Is there a gap in a chain of 4 species with biased exchange?

Each site of an infinite chain has the states |0⟩, |1⟩, |2⟩, |3⟩, and H = Σhᵢ, where hᵢ acts on 2 consecutive sites as P₁ + P₂ + P₃ + 2P₄ + P₅ + P₆, with orthogonal projectors on
P₁: |01⟩ − 3|10⟩
P₂: |02⟩ − 4|20⟩
P₃: |03⟩ − 2|30⟩
P₄: 2|12⟩ − 3|21⟩
P₅: |13⟩ − 2|31⟩
P₆: |23⟩ − 2|32⟩
Bound Δ, the infimum of the positive spectrum over all finite defects and domain walls between zero-energy states.

All bounds are rounded outwards (lower ones down, upper ones up). The percentage after “at least” comes from the printed bounds, and is rounded down.

The moves conserve the counts N(1), N(2) and N(3). Up to period 3, the repeating patterns on which no term acts are 0, 1, 2 and 3.

Upper bounds. H maps a finite defect in such patterns only to other shapes and positions of it, and any positive level among these is at least Δ (z is the Bloch phase per step, tried at ±1). A search of hundreds of defects for low levels gave these examples:
- …000 1 000… only hops, in steps of 1. On it 10H = 10 − 3z − 3z⁻¹. At z = 1 this is 2/5.
- …000 3 000… only hops, in steps of 1. On it 5H = 5 − 2z − 2z⁻¹. At z = 1 this is 1/5.
- …111 2 111… only hops, in steps of 1. On it 13H = 26 − 12z − 12z⁻¹. At z = 1 this is 2/13.

On 3 sites, h₁+h₂ splits the strings on which it acts into connected classes. Those with the lowest nonzero levels are:
001 010 100 (and 1 more with this spectrum): [[1,−3,0], [−3,10,−3], [0,−3,9]]/10, eigenvalues 0, 7/10, 13/10
002 020 200 (and 1 more with this spectrum): [[1,−4,0], [−4,17,−4], [0,−4,16]]/17, eigenvalues 0, 13/17, 21/17
003 030 300 (and 5 more with this spectrum): [[1,−2,0], [−2,5,−2], [0,−2,4]]/5, eigenvalues 0, 3/5, 7/5
012 021 102 120 201 210: [[1581,−2040,−663,0,0,0], [−2040,3190,0,0,−520,0], [−663,0,2119,−520,0,0], [0,0,−520,3440,0,−2040], [0,−520,0,0,2301,−663], [0,0,0,−2040,−663,5049]]/2210, eigenvalues 0, 0.745, 0.916, 1.26, 2.13, …
013 031 103 130 301 310 (and 1 more with this spectrum): [[3,−4,−3,0,0,0], [−4,10,0,0,−4,0], [−3,0,11,−4,0,0], [0,0,−4,10,0,−4], [0,−4,0,0,9,−3], [0,0,0,−4,−3,17]]/10, eigenvalues 0, 3/5 (×2), 7/5 (×2), 2
123 132 213 231 312 321: [[53,−26,−60,0,0,0], [−26,65,0,0,−26,0], [−60,0,103,−26,0,0], [0,0,−26,65,0,−26], [0,−26,0,0,92,−60], [0,0,0,−26,−60,142]]/65, characteristic polynomial x(5x − 3)(5x − 7)(25x³ − 150x² + 271x − 134), eigenvalues 0, 3/5, 0.805, 7/5, 2.30, …

Lower bounds. Let εₘ be the least nonzero level of m consecutive terms with open ends. Terms more than 1 apart commute, so their products are ≥ 0, and ‖h‖ ≤ 2. Squaring the block and adding its translates, as Knabe did, then gives Δ ≥ (mεₘ − 2)/(m − 1), which no length below makes positive. Gosset and Mozgunov's weights j(m + 1 − j) on the terms give (35/32)(ε₅ − 2/7) at m = 5. A semidefinite program also finds a γ for which H² − γH splits into positive m-term pieces and positive distant products, so Δ ≥ γ.
m | largest matrix | εₘ ≥ | in the class of | Gosset–Mozgunov | unknowns in the program | γ | seconds
2 | 6 | 3/5 | 003 | none | 6 | 0.153846 | 0.05
3 | 24 | 0.4343 | 0003 | none | – | not run | 0.03
4 | 60 | 0.3527 | 00003 | none | – | not run | 0.06
5 | 180 | 0.3071 | 000003 | 0.0233 | – | not run | 0.3

A short certificate, checked exactly, is M = {h₁,h₂} + ΣᵢΣ_P aᵢ(P) g(P) Pᵢ ≥ 0, where h = Σg(P) P:
projector | g | a₁, a₂ | g − Σa
P₁, P₂, P₃, P₅, P₆ | 1 | 1/2, 9/26 | 2/13
P₄ | 2 | 12/13, 12/13 | 2/13
The anticommutators have total weight 1 at distance 1, as in H², and farther terms commute and have products ≥ 0. So the translates of M add up to at most H² − (2/13)H, and Δ ≥ 2/13. On each class of connected states on which a term acts, M is
001 010 100 (and 1 more with this spectrum): [[45,−174,117], [−174,704,−546], [117,−546,585]]/1300, characteristic polynomial x(32500x² − 33350x + 2457), eigenvalues 0, 0.0799, 0.946
002 020 200 (and 1 more with this spectrum): [[153,−716,416], [−716,3501,−2548], [416,−2548,3536]]/7514, eigenvalues 0, 0.135, 0.822
003 030 300 (and 5 more with this spectrum): [[45,−142,104], [−142,453,−338], [104,−338,260]]/650, characteristic polynomial x(32500x² − 37900x + 357), eigenvalues 0, 0.00950, 1.16
012 021 102 120 201 210: eigenvalues 0, 0.117, 0.274, 0.863, 2.38, …
013 031 103 130 301 310 (and 1 more with this spectrum): [[207,−336,−351,156,208,0], [−336,906,156,0,−728,156], [−351,156,1143,−752,0,208], [156,0,−752,906,156,−1144], [208,−728,0,156,773,−759], [0,156,208,−1144,−759,2797]]/1300, characteristic polynomial x(13x − 37)(32500x² − 37900x + 357)², eigenvalues 0, 0.00950 (×2), 1.16 (×2), 37/13
112 121 211 (and 1 more with this spectrum): [[96,−240,144], [−240,600,−360], [144,−360,216]]/169, eigenvalues 0 (×2), 912/169
123 132 213 231 312 321: eigenvalues 0, 0.00950, 0.0193, 1.16, 2.99, …

The certificate meets the last defect's level, so Δ = 2/13 exactly. The level ε₅ exceeds Δ by at least 99%.